# A lower bound from local energies: one C–C π bond and one C–H σ bond of para-xylylene

para-xylylene (C₈H₈, SMILES C=C1C=CC(=C)C=C1, with its heavy atoms numbered from the left). Bond lengths in Å: C5–C6 1.35; C6–H14 1.08. We keep 4 electrons in 4 atom-centred combinations of RHF/6-31G orbitals, and freeze the other 52. They are 1 = sp(C6→H14), 2 = s(H14), 3 = p(C5), 4 = p(C6). Only the Coulomb integrals (pp|qq) and the larger exchange integrals (pq|pq) are kept, and the mean field of the others is included in h.

H = Σ h_pq E_pq + ½ Σ (pq|rs) (E_pq E_rs − δ_qr E_ps), where E_pq = a†_p↑ a_q↑ + a†_p↓ a_q↓. It is defined by these rounded integrals, in units of 5 millihartree, with h_pq = h_qp and (pq|rs) = (qp|rs) = (rs|pq). Any others are zero.
h11 = −371, h22 = −289, h33 = −240, h44 = −321, h12 = −85, h34 = −34
(11|11) = 162, (11|22) = 100, (11|33) = 62, (11|44) = 117, (22|22) = 164, (22|33) = 45, (22|44) = 73, (33|33) = 120, (33|44) = 64, (44|44) = 111
(14|14) = 13

Proved bounds are rounded outwards, and the gaps between them come from the printed numbers. Means, estimates and other approximate numbers below are rounded one at a time, so a list of them can miss its exact total in the last digit, and one that shows as zero may just be small. The bounds and gains that are used to compare choices come from unrounded coefficients, so a proof with rounded ones can differ from them. Choices that are combined are tuned again together, so their gains do not simply add.

The aim is to bound the lowest energy E with two up and two down electrons from below, using only a guess at the sizes of the ground state's amplitudes.

## A trial state

For an upper bound use a Gutzwiller state ψ. Start from the determinant with these molecular orbitals, given as unnormalized combinations of orbitals 1 to 4:
two electrons in each of (20, 17, 0, 0) and (0, 0, 19, 20)
Expand it in occupations of the original orbitals, and multiply each term by g_p for every doubly occupied p, with g = (0.85, 0.85, 0.7, 0.7).
Let z1 be the number of electrons in orbital 1 minus one, m1 its up electrons minus its down electrons, and so on. Summing exactly over the determinants of ψ gives, after rounding,
⟨z⟩ ≈ (0.14, −0.14, −0.03, 0.03)
⟨z²⟩ ≈ (0.43, 0.43, 0.33, 0.33)
The off-diagonal elements of h contribute −230.149 to its energy and the rest of H −726.356, both rounded up, so E ≤ −956.50.

## One square for each pair of determinants

Choose any positive number u_I for each determinant I. If H connects I and J by the element t, take the vector v = u_J |I⟩ ± u_I |J⟩, with the sign of t. The nonnegative operator |t| v v†/(u_I u_J) has that same element, and has |t| u_J/u_I and |t| u_I/u_J on its diagonal. Subtracting one of these for every such pair leaves a diagonal operator, with the values
e_I = H_II − Σ_J |H_IJ| u_J/u_I, summed over J ≠ I.
So E is at least the lowest of these local energies, which is Barta's inequality. The off-diagonal elements of H are the h_pq, for an electron that moves between p and q, and the exchange integrals (pq|pq), for two opposite spins that change places or a pair that moves. Measure the local energies from −773, the lowest H_II, and write a determinant by what each orbital holds.

Taking every u = 1 gives Gershgorin's bound.

The lowest local energies are those of these determinants, and of any with the same sum:
|↑↓↓↑⟩: 0 − 2·85 − 2·34 = −238
|↑↓↑↓⟩: 13 − 2·85 − 2·34 − 13 = −238
|20↑↓⟩: 41 − 2·85 − 2·34 = −197
So E ≥ −773 − 238 = −1011. The mean local energy, weighted by u², is about −93.36.
That mean is the energy of u itself when the signs are ignored, so no choice of u can give a bound above it.

## Improving the guess

Raising u for a determinant raises its own local energy and lowers its neighbours'. So u should grow where the local energy is lowest. Take u to be a product of factors g^f, like a Jastrow factor, where each f is a simple function of the occupations. These are the families to try:
- each orbital's charge: z1, z2, z3, z4
- Gutzwiller factors: z1², z2², z3², z4²
- spins across the strong hops: m1 m2, m3 m4
- charges across the strong hops: z1 z2, z3 z4
- both ends of a strong hop charged: z1² z2², z3² z4²
- other pairs of charges: z1 z3, z1 z4, z2 z3, z2 z4
- other coupled spins: m1 m4
A family is promising if it accounts for much of the variation in the local energy. So each round shows the share of its variance, weighted by u², that a least-squares fit gains from the family. But the bound depends only on the lowest local energies, so a family helps only if it tells those determinants from their neighbours. The last column is the lowest local energy with that family added, when all the g are tuned to make it highest (computed, not proved). We take the best by that column, for up to four rounds. After each choice we tune the g with a preference for values near 1, round them, and then adjust them in steps of 0.01 to raise the bound. That preference, as well as the rounding, can leave the bound below the value in the table.

## Round 1

| family | share of the variance | lowest local energy |
| --- | --- | --- |
| each orbital's charge | 4% | −238.0 |
| Gutzwiller factors | 18% | −206.6 |
| spins across the strong hops | 51% | −206.6 |
| charges across the strong hops | 37% | −210.2 |
| both ends of a strong hop charged | 0% | −206.6 |
| other pairs of charges | 69% | −238.0 |
| other coupled spins | 7% | −238.0 |

Take Gutzwiller factors. Tuning, rounding and adjusting the g gives
u = 0.94^(z1²) · 0.94^(z2²) · 0.9^(z3²) · 0.91^(z4²)

The lowest local energies are those of these determinants, and of any with the same sum, where the ratios are shown rounded:
|↑↓↑↓⟩: 13 − 170·0.8836 − 68·0.8190 − 13·1.0000 ≈ −205.90
|20↑↓⟩: 41 − 170·1.13173 − 68·0.81900 ≈ −207.09
|2020⟩: 81 − 170·1.13173 − 68·1.22100 − 13·1.00000 ≈ −207.42
So E ≥ −773 − 207.43 = −980.43. The mean local energy, weighted by u², is about −99.02.

## Round 2

| family | share of the variance | lowest local energy |
| --- | --- | --- |
| each orbital's charge | 4% | −198.9 |
| spins across the strong hops | 46% | −206.6 |
| charges across the strong hops | 55% | −201.8 |
| both ends of a strong hop charged | 18% | −206.6 |
| other pairs of charges | 56% | −198.5 |
| other coupled spins | 10% | −206.6 |

Take other pairs of charges. Tuning, rounding and adjusting the g gives
u = 0.94^(z1²) · 0.94^(z2²) · 0.84^(z3²) · 0.84^(z4²) · 1.28^(z1 z3) · 1.25^(z1 z4) · 1.25^(z2 z3) · 1.28^(z2 z4)

The lowest local energies are those of these determinants, and of any with the same sum, where the ratios are shown rounded:
|20↑↓⟩: 41 − 170·1.13173 − 34·0.73988 − 34·0.67291 ≈ −199.43
|2020⟩: 81 − 170·1.0793 − 68·1.3516 − 13·0.3725 ≈ −199.23
|2002⟩: 104 − 170·1.1867 − 68·1.4861 ≈ −198.79
So E ≥ −773 − 199.43 = −972.43. The mean local energy, weighted by u², is about −119.45.

## Round 3

| family | share of the variance | lowest local energy |
| --- | --- | --- |
| each orbital's charge | 5% | −187.7 |
| spins across the strong hops | 45% | −198.5 |
| charges across the strong hops | 0% | −198.5 |
| both ends of a strong hop charged | 1% | −198.5 |
| other coupled spins | 11% | −198.5 |

Take each orbital's charge. Tuning, rounding and adjusting the g gives
u = 0.91^(z1²) · 0.9^(z2²) · 0.84^(z3²) · 0.84^(z4²) · 1.58^(z1 z3) · 1.53^(z1 z4) · 1.53^(z2 z3) · 1.59^(z2 z4) · 1.05^(z1) · 0.92^(z2) · 0.98^(z3) · 1.05^(z4)

The lowest local energies are those of these determinants, and of any with the same sum, where the ratios are shown rounded:
|↑↓↓↑⟩: 0 − 85·0.9347 − 85·0.7176 − 34·0.7560 − 34·0.6586 ≈ −188.54
|↑↓↑↓⟩: 13 − 85·0.9347 − 85·0.7176 − 34·0.7560 − 34·0.6586 − 13·1.0000 ≈ −188.54
|20↑↓⟩: 41 − 170·1.0698 − 34·0.7068 − 34·0.7045 ≈ −188.85
So E ≥ −773 − 188.86 = −961.86. The mean local energy, weighted by u², is about −130.88.

## Round 4

| family | share of the variance | lowest local energy |
| --- | --- | --- |
| spins across the strong hops | 53% | −187.7 |
| charges across the strong hops | 0% | −187.7 |
| both ends of a strong hop charged | 1% | −187.7 |
| other coupled spins | 13% | −187.7 |

None of these beats the previous table's best by more than 2 millihartree, so stop.

## Where the slack is

The bound is about 5.36 below the upper bound. In ψ the squares account for 3.06 of that, and local energies above the lowest for 2.30. A perfect u would give about −957.09 (computed, not proved), which is the lowest energy if every off-diagonal element of H is made negative. That is E itself, to these digits, so the fermions' signs cost nothing here.

## Result

So −961.86 ≤ E ≤ −956.50 is proved for this Hamiltonian. The window is 5.36 wide (about 27 millihartree). Diagonalizing in floating point gives E ≈ −957.09, which isn't part of the proof.

# The same method for one C–C π bond and one C–H σ bond of para-xylylene with its C6–H14 bond stretched to 1.25 Å

para-xylylene (C₈H₈, SMILES C=C1C=CC(=C)C=C1, with its heavy atoms numbered from the left), with its C6–H14 bond stretched from 1.08 to 1.25 Å. Bond lengths in Å: C5–C6 1.35. We keep 4 electrons in 4 atom-centred combinations of RHF/6-31G orbitals, and freeze the other 52. They are 1 = sp(C6→H14), 2 = s(H14), 3 = p(C5), 4 = p(C6). Only the Coulomb integrals (pp|qq) and the larger exchange integrals (pq|pq) are kept, and the mean field of the others is included in h.

H = Σ h_pq E_pq + ½ Σ (pq|rs) (E_pq E_rs − δ_qr E_ps), where E_pq = a†_p↑ a_q↑ + a†_p↓ a_q↓. It is defined by these rounded integrals, in units of 5 millihartree, with h_pq = h_qp and (pq|rs) = (qp|rs) = (rs|pq). Any others are zero.
h11 = −360, h22 = −283, h33 = −237, h44 = −312, h12 = −65, h34 = −34
(11|11) = 155, (11|22) = 91, (11|33) = 61, (11|44) = 114, (22|22) = 156, (22|33) = 43, (22|44) = 67, (33|33) = 120, (33|44) = 64, (44|44) = 112
(14|14) = 12

The aim is to bound the lowest energy E with two up and two down electrons from below, using only a guess at the sizes of the ground state's amplitudes.

## A trial state

For an upper bound use a Gutzwiller state ψ. Start from the determinant with these molecular orbitals, given as unnormalized combinations of orbitals 1 to 4:
two electrons in each of (10, 9, 0, 0) and (0, 0, 9, 10)
Expand it in occupations of the original orbitals, and multiply each term by g_p for every doubly occupied p, with g = (0.8, 0.8, 0.7, 0.7).
Summing exactly over the determinants of ψ gives, after rounding,
⟨z⟩ ≈ (0.08, −0.08, −0.07, 0.07)
⟨z²⟩ ≈ (0.40, 0.40, 0.33, 0.33)
The off-diagonal elements of h contribute −190.214 to its energy and the rest of H −717.078, both rounded up, so E ≤ −907.29.

## One square for each pair of determinants

The off-diagonal elements of H are the h_pq, for an electron that moves between p and q, and the exchange integrals (pq|pq), for two opposite spins that change places or a pair that moves. Measure the local energies from −764, the lowest H_II, and write a determinant by what each orbital holds.

Taking every u = 1 gives Gershgorin's bound.

The lowest local energies are those of these determinants, and of any with the same sum:
|↑↓↓↑⟩: 0 − 2·65 − 2·34 = −198
|↑↓↑↓⟩: 12 − 2·65 − 2·34 − 12 = −198
|↑↓02⟩: 50 − 2·65 − 2·34 = −148
So E ≥ −764 − 198 = −962. The mean local energy, weighted by u², is about −66.92.

## Improving the guess

Take u to be a product of factors g^f, like a Jastrow factor, where each f is a simple function of the occupations. These are the families to try:
- each orbital's charge: z1, z2, z3, z4
- Gutzwiller factors: z1², z2², z3², z4²
- spins across the strong hops: m1 m2, m3 m4
- charges across the strong hops: z1 z2, z3 z4
- both ends of a strong hop charged: z1² z2², z3² z4²
- other pairs of charges: z1 z3, z1 z4, z2 z3, z2 z4
- other coupled spins: m1 m4
The last column is the lowest local energy with that family added, when all the g are tuned to make it highest (computed, not proved).

## Round 1

| family | share of the variance | lowest local energy |
| --- | --- | --- |
| each orbital's charge | 2% | −198.0 |
| Gutzwiller factors | 24% | −163.2 |
| spins across the strong hops | 50% | −163.2 |
| charges across the strong hops | 33% | −167.6 |
| both ends of a strong hop charged | 1% | −163.2 |
| other pairs of charges | 71% | −198.0 |
| other coupled spins | 7% | −198.0 |

Take Gutzwiller factors. Tuning, rounding and adjusting the g gives
u = 0.91^(z1²) · 0.91^(z2²) · 0.9^(z3²) · 0.91^(z4²)

The lowest local energies are those of these determinants, and of any with the same sum, where the ratios are shown rounded:
|↑↓↓↑⟩: 0 − 130·0.8281 − 68·0.8190 ≈ −163.35
|↑↓↑↓⟩: 12 − 130·0.8281 − 68·0.8190 − 12·1.0000 ≈ −163.35
|2020⟩: 89 − 130·1.20758 − 68·1.22100 − 12·1.00000 ≈ −163.01
So E ≥ −764 − 163.35 = −927.35. The mean local energy, weighted by u², is about −73.52.

## Round 2

| family | share of the variance | lowest local energy |
| --- | --- | --- |
| each orbital's charge | 2% | −159.2 |
| spins across the strong hops | 44% | −163.2 |
| charges across the strong hops | 55% | −158.7 |
| both ends of a strong hop charged | 19% | −163.2 |
| other pairs of charges | 57% | −154.1 |
| other coupled spins | 9% | −163.2 |

Take other pairs of charges. Tuning, rounding and adjusting the g gives
u = 0.9^(z1²) · 0.91^(z2²) · 0.84^(z3²) · 0.84^(z4²) · 1.36^(z1 z3) · 1.31^(z1 z4) · 1.31^(z2 z3) · 1.35^(z2 z4)

The lowest local energies are those of these determinants, and of any with the same sum, where the ratios are shown rounded:
|↑↓↓↑⟩: 0 − 130·0.8190 − 68·0.7056 ≈ −154.45
|↑↓↑↓⟩: 12 − 130·0.8190 − 68·0.7056 − 12·1.0000 ≈ −154.45
|20↑↓⟩: 52 − 130·1.22100 − 34·0.75490 − 34·0.65952 ≈ −154.82
So E ≥ −764 − 154.83 = −918.83. The mean local energy, weighted by u², is about −93.22.

## Round 3

| family | share of the variance | lowest local energy |
| --- | --- | --- |
| each orbital's charge | 3% | −147.5 |
| spins across the strong hops | 45% | −154.1 |
| charges across the strong hops | 0% | −154.1 |
| both ends of a strong hop charged | 1% | −154.1 |
| other coupled spins | 11% | −154.1 |

Take each orbital's charge. Tuning, rounding and adjusting the g gives
u = 0.88^(z1²) · 0.88^(z2²) · 0.83^(z3²) · 0.83^(z4²) · 1.57^(z1 z3) · 1.5^(z1 z4) · 1.5^(z2 z3) · 1.57^(z2 z4) · 1.04^(z1) · 0.94^(z2) · 0.98^(z3) · 1.05^(z4)

The lowest local energies are those of these determinants, and of any with the same sum, where the ratios are shown rounded:
|↑↓↓↑⟩: 0 − 65·0.8568 − 65·0.6999 − 34·0.7381 − 34·0.6430 ≈ −148.14
|↑↓↑↓⟩: 12 − 65·0.8568 − 65·0.6999 − 34·0.7381 − 34·0.6430 − 12·1.0000 ≈ −148.14
|2002⟩: 119 − 130·1.27863 − 68·1.48422 ≈ −148.15
So E ≥ −764 − 148.15 = −912.15. The mean local energy, weighted by u², is about −99.46.

## Round 4

| family | share of the variance | lowest local energy |
| --- | --- | --- |
| spins across the strong hops | 50% | −147.5 |
| charges across the strong hops | 0% | −147.5 |
| both ends of a strong hop charged | 1% | −147.5 |
| other coupled spins | 12% | −147.5 |

None of these beats the previous table's best by more than 2 millihartree, so stop.

## Where the slack is

The bound is about 4.86 below the upper bound. In ψ the squares account for 2.97 of that, and local energies above the lowest for 1.89. A perfect u would give about −907.95 (computed, not proved), which is the lowest energy if every off-diagonal element of H is made negative. That is E itself, to these digits, so the fermions' signs cost nothing here.

## Result

So −912.15 ≤ E ≤ −907.29 is proved for this Hamiltonian. The window is 4.86 wide (about 24 millihartree). Diagonalizing in floating point gives E ≈ −907.95, which isn't part of the proof.

# The same method for one C–C π bond and one C–H σ bond of para-xylylene with its C6–H14 bond stretched to 1.70 Å

para-xylylene (C₈H₈, SMILES C=C1C=CC(=C)C=C1, with its heavy atoms numbered from the left), with its C6–H14 bond stretched from 1.08 to 1.70 Å. Bond lengths in Å: C5–C6 1.35. We keep 4 electrons in 4 atom-centred combinations of RHF/6-31G orbitals, and freeze the other 52. They are 1 = sp(C6→H14), 2 = s(H14), 3 = p(C5), 4 = p(C6). Only the Coulomb integrals (pp|qq) and the larger exchange integrals (pq|pq) are kept, and the mean field of the others is included in h.

H = Σ h_pq E_pq + ½ Σ (pq|rs) (E_pq E_rs − δ_qr E_ps), where E_pq = a†_p↑ a_q↑ + a†_p↓ a_q↓. It is defined by these rounded integrals, in units of 5 millihartree, with h_pq = h_qp and (pq|rs) = (qp|rs) = (rs|pq). Any others are zero.
h11 = −331, h22 = −258, h33 = −231, h44 = −295, h12 = −34, h34 = −34
(11|11) = 139, (11|22) = 73, (11|33) = 60, (11|44) = 108, (22|22) = 137, (22|33) = 38, (22|44) = 56, (33|33) = 120, (33|44) = 64, (44|44) = 112
(14|14) = 10

The aim is to bound the lowest energy E with two up and two down electrons from below, using only a guess at the sizes of the ground state's amplitudes.

## A trial state

For an upper bound use a Gutzwiller state ψ. Start from the determinant with these molecular orbitals, given as unnormalized combinations of orbitals 1 to 4:
two electrons in each of (1, 1, 0, 0) and (0, 0, 9, 10)
Expand it in occupations of the original orbitals, and multiply each term by g_p for every doubly occupied p, with g = (0.6, 0.6, 0.7, 0.7).
Summing exactly over the determinants of ψ gives, after rounding,
⟨z⟩ ≈ (0.00, 0.00, −0.07, 0.07)
⟨z²⟩ ≈ (0.26, 0.26, 0.33, 0.33)
The off-diagonal elements of h contribute −123.78 to its energy and the rest of H −686.92, both rounded up, so E ≤ −810.70.

## One square for each pair of determinants

The off-diagonal elements of H are the h_pq, for an electron that moves between p and q, and the exchange integrals (pq|pq), for two opposite spins that change places or a pair that moves. Measure the local energies from −726, the lowest H_II, and write a determinant by what each orbital holds.

Taking every u = 1 gives Gershgorin's bound.

The lowest local energies are those of these determinants, and of any with the same sum:
|↑↓↓↑⟩: 0 − 4·34 = −136
|↑↓↑↓⟩: 10 − 4·34 − 10 = −136
|↑↓02⟩: 50 − 4·34 = −86
So E ≥ −726 − 136 = −862. The mean local energy, weighted by u², is about −27.94.

## Improving the guess

Take u to be a product of factors g^f, like a Jastrow factor, where each f is a simple function of the occupations. These are the families to try:
- each orbital's charge: z1, z2, z3, z4
- Gutzwiller factors: z1², z2², z3², z4²
- spins across the strong hops: m1 m2, m3 m4
- charges across the strong hops: z1 z2, z3 z4
- both ends of a strong hop charged: z1² z2², z3² z4²
- other pairs of charges: z1 z3, z1 z4, z2 z3, z2 z4
- other coupled spins: m1 m4
The last column is the lowest local energy with that family added, when all the g are tuned to make it highest (computed, not proved).

## Round 1

| family | share of the variance | lowest local energy |
| --- | --- | --- |
| each orbital's charge | 3% | −136.0 |
| Gutzwiller factors | 38% | −100.7 |
| spins across the strong hops | 45% | −100.7 |
| charges across the strong hops | 21% | −106.7 |
| both ends of a strong hop charged | 4% | −100.7 |
| other pairs of charges | 70% | −136.0 |
| other coupled spins | 5% | −136.0 |

Take Gutzwiller factors. Tuning, rounding and adjusting the g gives
u = 0.86^(z1²) · 0.86^(z2²) · 0.86^(z3²) · 0.86^(z4²)

The lowest local energies are those of these determinants, and of any with the same sum, where the ratios are shown rounded:
|↑↓↓↑⟩: 0 − 136·0.7396 ≈ −100.59
|↑↓↑↓⟩: 10 − 136·0.7396 − 10·1.0000 ≈ −100.59
|0202⟩: 93 − 136·1.35208 − 10·1.00000 ≈ −100.88
So E ≥ −726 − 100.89 = −826.89. The mean local energy, weighted by u², is about −37.51.

## Round 2

| family | share of the variance | lowest local energy |
| --- | --- | --- |
| each orbital's charge | 3% | −99.3 |
| spins across the strong hops | 37% | −100.7 |
| charges across the strong hops | 48% | −97.4 |
| both ends of a strong hop charged | 18% | −100.7 |
| other pairs of charges | 51% | −90.7 |
| other coupled spins | 7% | −100.7 |

Take other pairs of charges. Tuning, rounding and adjusting the g gives
u = 0.8^(z1²) · 0.8^(z2²) · 0.84^(z3²) · 0.84^(z4²) · 1.51^(z1 z3) · 1.43^(z1 z4) · 1.43^(z2 z3) · 1.51^(z2 z4)

The lowest local energies are those of these determinants, and of any with the same sum, where the ratios are shown rounded:
|↑↓↓↑⟩: 0 − 68·0.7056 − 68·0.6400 ≈ −91.50
|↑↓↑↓⟩: 10 − 68·0.7056 − 68·0.6400 − 10·1.0000 ≈ −91.50
|0202⟩: 93 − 68·1.4013 − 68·1.2710 − 10·0.1924 ≈ −90.64
So E ≥ −726 − 91.51 = −817.51. The mean local energy, weighted by u², is about −54.44.

## Round 3

| family | share of the variance | lowest local energy |
| --- | --- | --- |
| each orbital's charge | 2% | −88.8 |
| spins across the strong hops | 43% | −90.7 |
| charges across the strong hops | 0% | −90.7 |
| both ends of a strong hop charged | 1% | −90.7 |
| other coupled spins | 10% | −90.7 |

Take each orbital's charge. Tuning, rounding and adjusting the g gives
u = 0.8^(z1²) · 0.8^(z2²) · 0.82^(z3²) · 0.82^(z4²) · 1.51^(z1 z3) · 1.43^(z1 z4) · 1.42^(z2 z3) · 1.52^(z2 z4) · 1.01^(z1) · 0.99^(z2) · 0.97^(z3) · 1.03^(z4)

The lowest local energies are those of these determinants, and of any with the same sum, where the ratios are shown rounded:
|↑↓↓↑⟩: 0 − 34·0.7140 − 34·0.6529 − 34·0.6332 − 34·0.6273 ≈ −89.33
|↑↓↑↓⟩: 10 − 34·0.7140 − 34·0.6529 − 34·0.6332 − 34·0.6273 − 10·1.0000 ≈ −89.33
|↑↓02⟩: 50 − 68·1.4006 − 34·0.7091 − 34·0.5777 ≈ −88.99
So E ≥ −726 − 89.34 = −815.34. The mean local energy, weighted by u², is about −54.59.

## Round 4

| family | share of the variance | lowest local energy |
| --- | --- | --- |
| spins across the strong hops | 42% | −88.8 |
| charges across the strong hops | 0% | −88.8 |
| both ends of a strong hop charged | 1% | −88.8 |
| other coupled spins | 10% | −88.8 |

None of these beats the previous table's best by more than 2 millihartree, so stop.

## Where the slack is

The bound is about 4.64 below the upper bound. In ψ the squares account for 3.07 of that, and local energies above the lowest for 1.57. A perfect u would give about −811.50 (computed, not proved), which is the lowest energy if every off-diagonal element of H is made negative. That is E itself, to these digits, so the fermions' signs cost nothing here.

## Result

So −815.34 ≤ E ≤ −810.70 is proved for this Hamiltonian. The window is 4.64 wide (about 23 millihartree). Diagonalizing in floating point gives E ≈ −811.50, which isn't part of the proof.